CH₃ torsion in 2-acetylpyrrole: the A–E splitting

The CH₃ group of 2-acetylpyrrole (SMILES CC(=O)c1ccc[nH]1), with the dihedral O–C–C–N near 0°, turns about its C–C bond. In cm⁻¹, on 2π-periodic functions,

H = −5.31 d²/dφ² + V, V = 154(1 − cos 3φ)/2 − 18(1 − cos 6φ)/2.

V was fitted to MP2/def2-TZVP energies along a relaxed scan, and F = 5.31 comes from the reduced moment of inertia; the rounded numbers define H.

H mixes the waves exp(imφ) only within a class of m modulo 3. Let E_A and E_E be the lowest levels for m ≡ 0 and m ≡ 1, and bound δ = E_E − E_A. All claims are about this model, not about experiment.

Bounds, including derived ones, are rounded outwards (lower ones down, upper ones up). Widths, ratios and the difference of two Ritz values come from the printed numbers.

With c = cos 3φ, V = 59 − 77c + 18c² ≥ 0. The positive function exp(bc) has local energy Hψ/ψ = V + 47.79(bc − b²(1 − c²)). At b = 0.6 that is 41.7956 − 48.326c + 35.2044c², least at c = 0.686, so by Barta's inequality both levels are at least 25.21.

In plane waves the diagonal is 5.31m² + 68, and m is coupled to m ± 3 by −38.5 and to m ± 6 by 4.5. For E_E keep the 3 waves m = −2, 1, 4, whose diagonal entries are 89.24, 73.31, 152.96. The lowest eigenvector of this block is about (0.550, 0.800, 0.241), and gives E_E ≤ 35.25.

Since V ≥ 0 and E_E ≤ 35.3, on the omitted waves H − E_E is at least the diagonal matrix 5.31m² − 35.3, which is 97.45 at m = −5, 224.89 at m = 7, 304.54 at m = −8 and 495.7 at m = 10, and larger beyond. Eliminating them (a Schur complement) therefore takes at most Σₘ H_am H_mb/(5.31m² − 35.3) from the block, as a matrix in a and b. The corners lose 38.5²/97.45 + 4.5²/304.54 = 15.277 at m = −2 and 38.5²/224.89 + 4.5²/495.7 = 6.6319 at m = 4; the off-diagonal entries beside them lose −1.78 and −0.770, and the diagonal loses 0.298 at m = 1. With 31.35 subtracted from its diagonal, the lowered block has the positive pivots 42.61, 10.02, 0.099. So E_E ≥ 31.35.

Keeping more waves of least |m| in each class gives:

waves | E_A | E_E | δ | width/final δ | time
1 | ≤ 68.0 | ≤ 73.4 | no bound | – | 1 ms
3 | [32.17, 33.75] | [31.35, 35.25] | [−2.4, 3.1] | 13 | 9 ms
5 | [32.68713, 32.68740] | [33.106, 33.118] | [0.418, 0.431] | 0.031 | 20 ms
7 | [32.68717, 32.68730] | [33.10892, 33.10912] | [0.42162, 0.42195] | 0.00078 | 30 ms
9 | [32.6871811, 32.6871814] | [33.1089393, 33.1089410] | [0.4217579, 0.4217599] | 4.7×10⁻⁶ | 50 ms

With 1 wave the omitted floor, 47.79 at |m| = 3, is not above the rounded upper bound 68, so E_A has no Schur bound. Barta's bound misses E_A by 7.5, or 18 times δ, and the Schur bound overtakes it with 3 waves. The two levels' brackets separate with 5 waves. The difference of two Ritz values is no bound: with 3 waves it is 1.5. For 2-acetylpyrrole the splitting is 12.643 to 12.645 GHz, 0.0794 of the free rotor's value 5.31 cm⁻¹.

Changing one thing at a time:

change | waves | E_A | δ | lower end/0.4217579
CD₃ (F = 2.7) | 11 | [23.468, 23.469] | [0.02492, 0.02493] | 0.0591
CT₃ (F = 1.84) | 13 | [19.324, 19.325] | [0.003178, 0.003179] | 0.00754
cos 6φ term dropped | 9 | [39.392, 39.393] | [0.360363, 0.360365] | 0.854
coefficient 154 lowered to 130 | 9 | [28.704, 28.705] | [0.6467, 0.6468] | 1.53
coefficient 154 raised to 180 | 9 | [36.591, 36.592] | [0.2705, 0.2706] | 0.641

Without the term in cos 6φ H is Mathieu's operator with q = 154/47.79 ≈ 3.22243. The deep-well formula 286.74·√(2/π)·q^(3/4)·exp(−4√q) gives 0.4189, which is 1.16 times the certified 0.360363.

Gaps and ratios use the printed bounds unless stated. Intermediate decimals and uncertified values are each rounded from full precision. The final splitting is the row with 9 waves.